Anticommuting sets for a compass model in a field on an infinite decorated chain of three sites per cell

Each site has a spin ½ with Pauli matrices X, Y, Z, and a string is a product of these. H is the sum of h over all shifts of the site numbers by multiples of 3. Enclose the ground-state energy per cell, e₀, for
  (a) h = −2Y₁Y₂ − 2Z₁Z₃ − 2Y₁Y₄ − 2Z₁Z₅ − 2X₂X₄ − 2X₃X₄ − X₁ − X₂ − X₃
  (b) h = −3Z₁Z₂ + Z₁Z₃ − 3Y₁Y₄ − 2X₁X₅ + Y₂Y₄ + X₃X₄ − X₁ − 2X₂ − 2X₃

Bounds are rounded outwards (lower ones down, upper ones up). Percentages come from the rounded numbers as printed.

(a) Giving each term its own lowest eigenvalue, e₀ ≥ −15. After averaging the state over shifts, a string and its shifts have the same mean. These terms anticommute:
  Y₁Y₂ with Z₁Z₃, Z₁Z₅, X₂X₄, X₁, X₂
  Z₁Z₃ with Y₁Y₄, X₃X₄, X₁, X₃
  Y₁Y₄ with Z₁Z₅, X₂X₄, X₃X₄, X₁, Z₄Z₆, Z₄Z₈, X₄
  Z₁Z₅ with X₁, Y₄Y₅, X₅X₇, X₅
  X₂X₄ with Y₄Y₅, Z₄Z₆, Y₄Y₇, Z₄Z₈
  X₃X₄ with Y₄Y₅, Z₄Z₆, Y₄Y₇, Z₄Z₈
A sum Σ aP of mutually anticommuting strings squares to Σ a², so it is at least −√(Σ a²). Splitting the terms into such groups,
  −2Z₁Z₃ − 2X₃X₄ − 2Y₁Y₄ ≥ −√(4 + 4 + 4) = −2√3
  −2Z₁Z₅ − 2Y₄Y₅ − 2X₅X₇ ≥ −√(4 + 4 + 4) = −2√3
  −X₁ − X₂ − X₃ ≥ −3 (term by term)
and e₀ ≥ −3 − 4√3 ≥ −9.9283.

Putting a = ⟨P⟩ gives Σ⟨P⟩² ≤ 1 on any such set. These inequalities can be added with weights, even where the sets overlap. The weighted sets
  1 × {Y₁Y₂, Z₁Z₃, X₁}
  2 × {Z₁Z₃, X₃}
  4 × {Z₁Z₃, Y₁Y₄, X₃X₄}
  1 × {Y₁Y₂, Z₁Z₅, X₁}
  2 × {Z₁Z₅, Y₄Y₅, X₅}
  2 × {Z₁Z₅, Y₄Y₅, X₅X₇}
  2 × {X₂X₄, Y₄Y₇, Z₄Z₈}
add up to 6⟨Y₁Y₂⟩² + 7⟨Z₁Z₃⟩² + 6⟨Y₁Y₄⟩² + 7⟨Z₁Z₅⟩² + 4⟨X₂X₄⟩² + 4⟨X₃X₄⟩² + 2⟨X₁⟩² + 2⟨X₂⟩² + 2⟨X₃⟩² ≤ 14. By Cauchy–Schwarz, with each squared coupling divided by its coefficient in that sum,
  ⟨h⟩² ≤ 14·(4/6 + 4/7 + 4/6 + 4/7 + 4/4 + 4/4 + 1/2 + 1/2 + 1/2) = 251/3,
so e₀ ≥ −9.1470.

For an upper bound, start from the state with X₁ = X₂ = X₃ = 1, repeated every three sites. With c = cos θ and s = sin θ, U = exp(iθG/2) has U†PU = cP + i·sPG if P anticommutes with G. Apply U, with all its repeats, in turn for
  G = Y₁Z₃, c₁ = 24/25, s₁ = 7/25
  G = Z₁Y₅, c₂ = 24/25, s₂ = 7/25
  G = Y₁Z₂, c₃ = 40/41, s₃ = −9/41
Only products of the fixed strings have nonzero means in the starting state, so ⟨Y₁Y₂⟩ = −c₂s₃ = 216/1025, ⟨Z₁Z₃⟩ = s₁c₃ = 56/205, ⟨Y₁Y₄⟩ = 0, ⟨Z₁Z₅⟩ = s₂c₃ = 56/205, ⟨X₂X₄⟩ = c₁c₂²c₃² = 884736/1050625, ⟨X₃X₄⟩ = c₁²c₂c₃ = 110592/128125, ⟨X₁⟩ = c₁c₂c₃ = 4608/5125, ⟨X₂⟩ = c₂c₃ = 192/205, ⟨X₃⟩ = c₁ = 24/25. This gives ⟨h⟩ = −2·(216/1025) − 2·(56/205) − 2·(56/205) − 2·(884736/1050625) − 2·(110592/128125) − 4608/5125 − 192/205 − 24/25 ≤ −7.7203.

Hence −9.1470 ≤ e₀ ≤ −7.7203, a gap of 18% of the trial energy's depth below the spectrum's mean (at 0). A ring of 12 sites gives −7.917 (uncertified).

(b) Term by term, e₀ ≥ −16. These terms anticommute:
  Z₁Z₂ with Y₁Y₄, X₁X₅, Y₂Y₄, X₁, X₂
  Z₁Z₃ with Y₁Y₄, X₁X₅, X₃X₄, X₁, X₃
  Y₁Y₄ with X₁X₅, X₃X₄, X₁, Z₄Z₅, Z₄Z₆, X₄X₈, X₄
  X₁X₅ with Z₄Z₅, Y₅Y₇
  Y₂Y₄ with X₃X₄, X₂, Z₄Z₅, Z₄Z₆, X₄X₈, X₄
  X₃X₄ with Z₄Z₅, Z₄Z₆, Y₄Y₇
Grouping the terms,
  −2X₂ + Y₂Y₄ ≥ −√(4 + 1) = −√5
  −3Z₁Z₂ − 3Y₁Y₄ − 2X₁X₅ ≥ −√(9 + 9 + 4) = −√22
  −2X₃ + Z₁Z₃ ≥ −√(4 + 1) = −√5
  −X₁ + X₃X₄ ≥ −2 (term by term)
and e₀ ≥ −2 − 2√5 − √22 ≥ −11.1626.

The weighted sets
  5 × {Z₁Z₃, X₃}
  3 × {Z₁Z₂, Y₁Y₄, X₁}
  1 × {Z₁Z₃, Y₁Y₄, X₃X₄}
  5 × {Z₁Z₂, Y₂Y₄, X₂}
  6 × {Z₁Z₂, Y₁Y₄, X₁X₅}
  2 × {Y₁Y₄, X₃X₄, Z₄Z₅}
add up to 16⟨Z₁Z₂⟩² + 6⟨Z₁Z₃⟩² + 12⟨Y₁Y₄⟩² + 6⟨X₁X₅⟩² + 5⟨Y₂Y₄⟩² + 3⟨X₃X₄⟩² + 3⟨X₁⟩² + 5⟨X₂⟩² + 5⟨X₃⟩² ≤ 22. By Cauchy–Schwarz,
  ⟨h⟩² ≤ 22·(9/16 + 1/6 + 9/12 + 4/6 + 1/5 + 1/3 + 1/3 + 4/5 + 4/5) = 4059/40,
so e₀ ≥ −10.0735.

For an upper bound, take the state (unnormalized, with Z = 1 on ↑), repeated every three sites:
  4|↑↑↑⟩ + 5|↑↑↓⟩ + (3 + i)|↑↓↑⟩ + (3 + i)|↑↓↓⟩ + (1 − 3i)|↓↑↑⟩ + (1 − 3i)|↓↑↓⟩ + (3 − 4i)|↓↓↑⟩ + (2 − 3i)|↓↓↓⟩ on sites 1, 2 and 3, with ⟨X₁⟩ = ⟨Y₂⟩ = 2/7, ⟨Y₁⟩ = −106/119, ⟨X₂⟩ = 106/119, ⟨X₃⟩ = 116/119, ⟨Z₁Z₂⟩ = 39/119, ⟨Z₁Z₃⟩ = −3/17
A term's mean is the product of its parts' means in the blocks. This gives ⟨h⟩ = −3·(39/119) − 3/17 − 3·(−106/119)·(−106/119) − 2·(2/7)·(106/119) + (2/7)·(−106/119) + (116/119)·(2/7) − 2/7 − 2·(106/119) − 2·(116/119) ≤ −8.0418.

Hence −10.0735 ≤ e₀ ≤ −8.0418, a gap of 25% of the trial energy's depth below the spectrum's mean (at 0). A ring of 12 sites gives −8.179.